Sum-rule bounds on the polarizability of cis-HSNO

HSNO is a chain H–S–N–O with dihedral angle τ (0° is cis), with z pointing from S to N and H in the yz plane on the +y side. It has S–H = 1.36 Å, S–N = 1.89 Å, O–N = 1.17 Å, ∠HSN = 96°, ∠ONS = 116° and τ = 0°. Ĥ is the Coulomb Hamiltonian of 8 electrons (24 more are frozen) in 8 orbitals: 2a″² 12a′² 3a″² 13a′² of Hartree–Fock (RHF) in aug-cc-pVDZ, and the 4 virtual combinations spanning their coupled response to an electric field along z. Its rounded integrals define a finite-basis problem, not the continuum one. Energies are in Eh, with totals counted from E(RHF) = −527.341 Eh. The Fock levels are 2a″ −0.655 (56% on O), 12a′ −0.538 (65% on S), 3a″ −0.404 (94% on S), 13a′ −0.399, v₁ 0.111, v₂ 0.144, v₃ 0.278 and v₄ 0.453. Percentages are uncertified weights of orbitals on atoms and, below, of vectors in excitations i → a of the RHF determinant (only the largest are listed).

ψ is the lowest of 900 ¹A′ states (in Cs). An excited state n, at ω above it, has strength s = |⟨n|Z|ψ⟩|², where Z sums the electrons' coordinates. Bound α_zz = 2Σs/ω in atomic units, from the sums m_k = Σsωᵏ, which are expectation values in ψ, and a sharp floor under ω. Bounds are rounded outwards. Widths are taken from the printed bounds; other table entries, intermediate steps and diagnostics use unrounded values.

Z takes ψ into 899 excited ¹A′ states, as 53% 13a′ → v₁, 24% 3a″ → v₂ and 12% 12a′ → v₃. The lowest (47% 13a′ → v₁) has ω ≥ Δ = 0.259. Both ψ and Δ come from an untimed diagonalization, and are then verified. The sums are m₀ = 8.29940, m₁ = 3.29261, m₂ = 1.46662 and m₃ = 0.795877. Putting every ω at Δ gives Unsöld's α_zz ≤ 2m₀/Δ = 16.599/0.259 ≈ 64.1. The mean is a₁ = m₁/m₀ = 0.39673, so by convexity α_zz ≥ 16.599/0.39673 ≈ 41.8. With the variance b₁² = m₂/m₀ − a₁² ≈ 0.01932, the worst case is a 2×2 matrix with elements a₁, b₁ and a* that has one level at Δ. That needs a* = 0.259 + 0.01932/(0.39673 − 0.259) ≈ 0.3993, so α_zz ≤ 16.599/(0.39673 − 0.01932/0.3993) ≈ 47.7. From m₃ the true element is a₂ ≈ 0.9381, and 16.599/(0.39673 − 0.01932/0.9381) ≈ 44.1 is a lower bound again. In general the sums through m_2k fix k Lanczos steps, and α_zz = 2m₀/(a₁ − b₁²/(a₂ − b₂²/…)). As the derivatives of 1/ω alternate in sign, this is too low when cut off after a_k (Gauss), and too high when closed by the a* that puts a pole at Δ (Radau):
k | a_k | b_k | a* | α_zz ≥ | ≤ | width/middle
1 | 0.3967 | 0.1390 | 0.3993 | 41.8 | 47.7 | 13%
2 | 0.9381 | 0.4959 | 0.7155 | 44.1 | 45.6 | 3.3%
3 | 1.352 | 0.5103 | 0.6683 | 44.71 | 45.06 | 0.78%
4 | 1.760 | 0.6831 | 0.6862 | 44.813 | 44.890 | 0.17%
5 | 1.725 | 0.9210 | 1.076 | 44.833 | 44.860 | 0.060%
6 | 2.057 | 0.9327 | 1.146 | 44.8420 | 44.8512 | 0.021%

The 6 steps take 13 ms. At k = 2, Gauss puts the rounded strengths 7.841 at 0.363 and 0.458 at 0.972, and Radau 2.642 at 0.259, 5.549 at 0.444 and 0.108 at 1.348. The uncertified spectrum's main lines are 0.316 at 0.260 (47% 13a′ → v₁), 5.92 at 0.339 (45% 13a′ → v₁) and 0.791 at 0.555 (51% 2a″ → v₂). Radau's pole at Δ gives 45% of its bound, but the real level only 5.4% of α_zz. The upper side has 50% of the unrounded slack. The oscillator strengths sum to 2m₁ = 6.59, against 8 active electrons.

For comparison, coupled Hartree–Fock with all electrons and all of aug-cc-pVDZ gives α_zz = 52.4 (uncertified). At a frequency ν < 0.259, 2/ω becomes 1/(ω − ν) + 1/(ω + ν). At k = 6, the ν² coefficient of α_zz lies in [366.9, 368.8], and α_zz(ν) in:
ν | k = 1 | k = 2 | k = 6
0.078 | [43.5, 51.3] | [46.2, 48.5] | [47.201, 47.226]
0.16 | [49.9, 69.2] | [54.5, 62.0] | [57.00, 57.22]
0.23 | [63.0, 171.8] | [73.1, 130.9] | [81.8, 86.6]